Anticommuting sets for six Majorana fermions with six couplings

The γᵢ are Hermitian, with γᵢγⱼ + γⱼγᵢ = 2δᵢⱼ, and act on 8 states, of both fermion parities. A string is a Hermitian product such as iγ₁γ₂, and squares to 1. Enclose the lowest eigenvalue E₀ of
  (a) H = −3iγ₁γ₂ − 2iγ₂γ₅ + 4iγ₃γ₅ + 3γ₁γ₂γ₃γ₆ + 3γ₂γ₃γ₄γ₅ + γ₂γ₃γ₄γ₆
  (b) H = −iγ₁γ₂ + 3iγ₂γ₅ − 3iγ₃γ₅ − 3γ₁γ₂γ₃γ₆ − γ₂γ₃γ₄γ₅ + 2γ₂γ₃γ₄γ₆

Bounds are rounded outwards (lower ones down, upper ones up). Percentages come from the rounded numbers as printed.

(a) Giving each term its own lowest eigenvalue, E₀ ≥ −16. These terms anticommute:
  iγ₁γ₂ with iγ₂γ₅, γ₂γ₃γ₄γ₅, γ₂γ₃γ₄γ₆
  iγ₂γ₅ with iγ₃γ₅, γ₁γ₂γ₃γ₆, γ₂γ₃γ₄γ₆
  iγ₃γ₅ with γ₁γ₂γ₃γ₆, γ₂γ₃γ₄γ₆
  γ₁γ₂γ₃γ₆ with γ₂γ₃γ₄γ₆
  γ₂γ₃γ₄γ₅ with γ₂γ₃γ₄γ₆
A sum Σ aP of mutually anticommuting strings squares to Σ a², so it is at least −√(Σ a²). Splitting the terms into such groups,
  −3iγ₁γ₂ + 3γ₂γ₃γ₄γ₅ ≥ −√(9 + 9) = −3√2
  −2iγ₂γ₅ + 4iγ₃γ₅ + 3γ₁γ₂γ₃γ₆ + γ₂γ₃γ₄γ₆ ≥ −√(4 + 16 + 9 + 1) = −√30
and E₀ ≥ −3√2 − √30 ≥ −9.7199.

Putting a = ⟨P⟩ gives Σ⟨P⟩² ≤ 1 on any such set. These inequalities can be added with weights, even where the sets overlap. The weighted sets
  4 × {iγ₁γ₂, γ₂γ₃γ₄γ₅, γ₂γ₃γ₄γ₆}
  5 × {iγ₂γ₅, iγ₃γ₅, γ₁γ₂γ₃γ₆, γ₂γ₃γ₄γ₆}
add up to 4⟨iγ₁γ₂⟩² + 5⟨iγ₂γ₅⟩² + 5⟨iγ₃γ₅⟩² + 5⟨γ₁γ₂γ₃γ₆⟩² + 4⟨γ₂γ₃γ₄γ₅⟩² + 9⟨γ₂γ₃γ₄γ₆⟩² ≤ 9. By Cauchy–Schwarz, with each squared coupling divided by its coefficient in that sum,
  ⟨H⟩² ≤ 9·(9/4 + 4/5 + 16/5 + 9/5 + 9/4 + 1/9) = 937/10,
so E₀ ≥ −9.6799.

For an upper bound, start from the uniform mixture with iγ₂γ₄ = 1, iγ₃γ₅ = −1. With c = cos θ and s = sin θ, U = exp(iθG/2) has U†PU = cP + i·sPG if P anticommutes with G. Apply U in turn for
  G = γ₁γ₃γ₄γ₅, c₁ = 21/29, s₁ = −20/29
  G = γ₁γ₂γ₅γ₆, c₂ = 4/5, s₂ = 3/5
  G = iγ₂γ₃, c₃ = 24/25, s₃ = 7/25
Only products of the fixed strings have nonzero means in the starting state, so ⟨iγ₁γ₂⟩ = −s₁c₃ = 96/145, ⟨iγ₂γ₅⟩ = c₂s₃ = 28/125, ⟨iγ₃γ₅⟩ = −c₂c₃ = −96/125, ⟨γ₁γ₂γ₃γ₆⟩ = −s₂ = −3/5, ⟨γ₂γ₃γ₄γ₅⟩ = −c₁ = −21/29, ⟨γ₂γ₃γ₄γ₆⟩ = 0. This gives ⟨H⟩ = −3·(96/145) − 2·(28/125) + 4·(−96/125) + 3·(−3/5) + 3·(−21/29) = −6872/725 ≤ −9.4786.

Hence −9.6799 ≤ E₀ ≤ −9.4786, a gap of 2.1% of the trial energy's depth below the spectrum's mean (at 0). Numerically (uncertified) E₀ ≈ −9.5964, so the upper bound has 59% of the slack.

(b) Term by term, E₀ ≥ −13. Grouping the terms,
  −iγ₁γ₂ − γ₂γ₃γ₄γ₅ ≥ −√(1 + 1) = −√2
  3iγ₂γ₅ − 3iγ₃γ₅ − 3γ₁γ₂γ₃γ₆ + 2γ₂γ₃γ₄γ₆ ≥ −√(9 + 9 + 9 + 4) = −√31
and E₀ ≥ −√2 − √31 ≥ −6.9820.

The weighted sets
  1 × {iγ₁γ₂, γ₂γ₃γ₄γ₅, γ₂γ₃γ₄γ₆}
  4 × {iγ₂γ₅, iγ₃γ₅, γ₁γ₂γ₃γ₆, γ₂γ₃γ₄γ₆}
add up to ⟨iγ₁γ₂⟩² + 4⟨iγ₂γ₅⟩² + 4⟨iγ₃γ₅⟩² + 4⟨γ₁γ₂γ₃γ₆⟩² + ⟨γ₂γ₃γ₄γ₅⟩² + 5⟨γ₂γ₃γ₄γ₆⟩² ≤ 5. By Cauchy–Schwarz,
  ⟨H⟩² ≤ 5·(1 + 9/4 + 9/4 + 9/4 + 1 + 4/5) = 191/4,
so E₀ ≥ −√191/2 ≥ −6.9102.

For an upper bound, start from the uniform mixture with γ₂γ₃γ₄γ₅ = γ₁γ₂γ₃γ₆ = 1. Apply U in turn for
  G = γ₁γ₂γ₅γ₆, c₁ = 21/29, s₁ = −20/29
  G = γ₁γ₃γ₅γ₆, c₂ = 21/29, s₂ = −20/29
  G = iγ₅γ₆, c₃ = 24/25, s₃ = −7/25
  G = γ₁γ₃γ₄γ₅, c₄ = 12/13, s₄ = 5/13
Then ⟨iγ₁γ₂⟩ = c₃s₄ = 24/65, ⟨iγ₂γ₅⟩ = c₁s₂c₃c₄ = −24192/54665, ⟨iγ₃γ₅⟩ = −s₁c₃ = 96/145, ⟨γ₁γ₂γ₃γ₆⟩ = c₁c₂c₃ = 10584/21025, ⟨γ₂γ₃γ₄γ₅⟩ = c₃c₄ = 288/325, ⟨γ₂γ₃γ₄γ₆⟩ = s₃ = −7/25. This gives ⟨H⟩ = −24/65 + 3·(−24192/54665) − 3·(96/145) − 3·(10584/21025) − 288/325 + 2·(−7/25) ≤ −6.6394.

Hence −6.9102 ≤ E₀ ≤ −6.6394, a gap of 4.1% of the trial energy's depth below the spectrum's mean (at 0). Numerically E₀ ≈ −6.8130, so the upper bound has 64% of the slack.